The low levels of Li₂H₄⁹⁺ as a flat double fork

Nucleus 1 (charge 3) is at (0,0,0.48); nucleus 2 (charge 3) is at (0,0,−0.48); nuclei 3,4 (charge 1) are at height z = 1.2, 0.6 from the z axis, at azimuths 0° and 180°; nuclei 5,6 (charge 1) are at height z = −1.2, 0.6 from the z axis, at azimuths 0° and 180°. They are held fixed. An electron in ℝ³, at distances r₁, …, r₆ from them, has H = −½Δ − 3/r₁ − 3/r₂ − 1/r₃ − 1/r₄ − 1/r₅ − 1/r₆ in atomic units. Which levels lie below −4.205, and in what order?

Bounds are rounded outwards (lower ones down, upper ones up). Gaps come from the printed bounds.

The point group D₂h makes the sites within {1,2} and {3–6} equivalent. Its 8 symmetry sectors are named here by a function that belongs to each, about the centroid, (s) being the invariant one. The second level of (s) is called 2(s). One s orbital on each of the 6 sites spans 2×(s), (x), 2×(z) and (xz), and the 18 p orbitals span 3×(s), 3×(x), 2×(y), 3×(z), (xy), 3×(xz), 2×(yz) and (xyz).

The table gives the distances Rᵢⱼ and, from their unrounded values, the potential of the other charges Zⱼ and ⟨H⟩ (rounded up) in each nucleus's own 1s orbital.
site | to 1 | to 2 | to 3 | to 4 | to 5 | to 6 | Σ Zⱼ/Rᵢⱼ | 1s energy
1 | 0 | 0.96 | 0.937 | 0.937 | 1.78 | 1.78 | 6.38 | −10.8
3 | 0.937 | 1.78 | 0 | 1.2 | 2.4 | 2.68 | 6.51 | −5.73

By Birman–Schwinger, the levels below −(2.9)²/2 are as many as the eigenvalues above 2.9 of Σ ZᵢPᵢₙ/n, where Zᵢ is site i's charge and Pᵢₙ projects on its shell n of Sturmians (hydrogen orbitals with exponent 2.9) in the inner product of −½Δ + 4.205. Past shell N, replacing 1/n by 0 can only lower that count, and by 1/(N+1) only raise it. The larger count is finite once 10/(N+1) < 2.9, from N = 3 on. Interval arithmetic gives these numbers of levels in each sector, and of states in all:
N | (s) | (x) | (y) | (z) | (xz) | (yz) | others | states | time
2 | ≥1 | ≥0 | ≥0 | ≥1 | ≥0 | ≥0 | ≥0 | ≥2 | 10 ms
3 | 1–6 | 1–3 | 1–2 | 1–5 | 0–2 | 0–1 | 0–1 | 4–20 | 30 ms
4 | 2–3 | 1–2 | 1 | 1–2 | 0–1 | 0–1 | 0 | 5–10 | 30 ms
6 | 3 | 1 | 1 | 2 | 1 | 1 | 0 | 9 | 60 ms
So exactly 9 states, not counting spin, lie below −4.205.

Moving the exponent from 2.9 until a count changes encloses each level E.
level | N=4 (0.1 s) | N=8 (0.4 s) | N=15 (10 s) | functions | last gap/(−E)
1(s) | [−12.1, −10.4] | [−11.59, −11.37] | [−11.520, −11.483] | 1052 | 0.3%
2(s) | [−6.45, −4.84] | [−6.104, −6.023] | [−6.0848, −6.0763] | 1052 | 0.1%
3(s) | [−5.60, −4.02] | [−5.05, −4.88] | [−4.994, −4.967] | 1052 | 0.5%
1(x) | [−6.60, −5.72] | [−6.441, −6.404] | [−6.4336, −6.4309] | 988 | 0.04%
1(y) | [−6.30, −5.54] | [−6.17, −6.14] | [−6.1643, −6.1623] | 868 | 0.03%
1(z) | [−10.6, −7.9] | [−9.79, −9.48] | [−9.697, −9.640] | 1052 | 0.6%
2(z) | [−6.08, −3.70] | [−5.37, −5.07] | [−5.285, −5.242] | 1052 | 0.8%
1(xz) | [−5.60, −3.98] | [−5.242, −5.155] | [−5.2247, −5.2185] | 988 | 0.1%
1(yz) | [−4.90, −3.57] | [−4.646, −4.595] | [−4.6374, −4.6348] | 868 | 0.06%
Of 32 pairs of levels in different sectors, these columns order 15, 31 and 32. N = 15 proves 1(s) < 1(z) < 1(x) < 1(y) < 2(s) < 2(z) < 1(xz) < 3(s) < 1(yz).

The first excitation, to 1(z), costs between 1.78 and 1.88.

With all lengths times 0.5, N = 15 gives 1(s) in [−17.571, −17.556], 1(z) in [−12.092, −12.075], 1(x) in [−8.8879, −8.8863], 1(y) in [−8.42809, −8.42728], 2(s) in [−7.628, −7.617], 2(z) in [−5.463, −5.444], 1(xz) in [−5.9208, −5.9172], 3(s) in [−5.8604, −5.8562] and 1(yz) in [−5.36775, −5.36692]. So on the way 2(z) crosses 1(xz) and 2(z) crosses 3(s).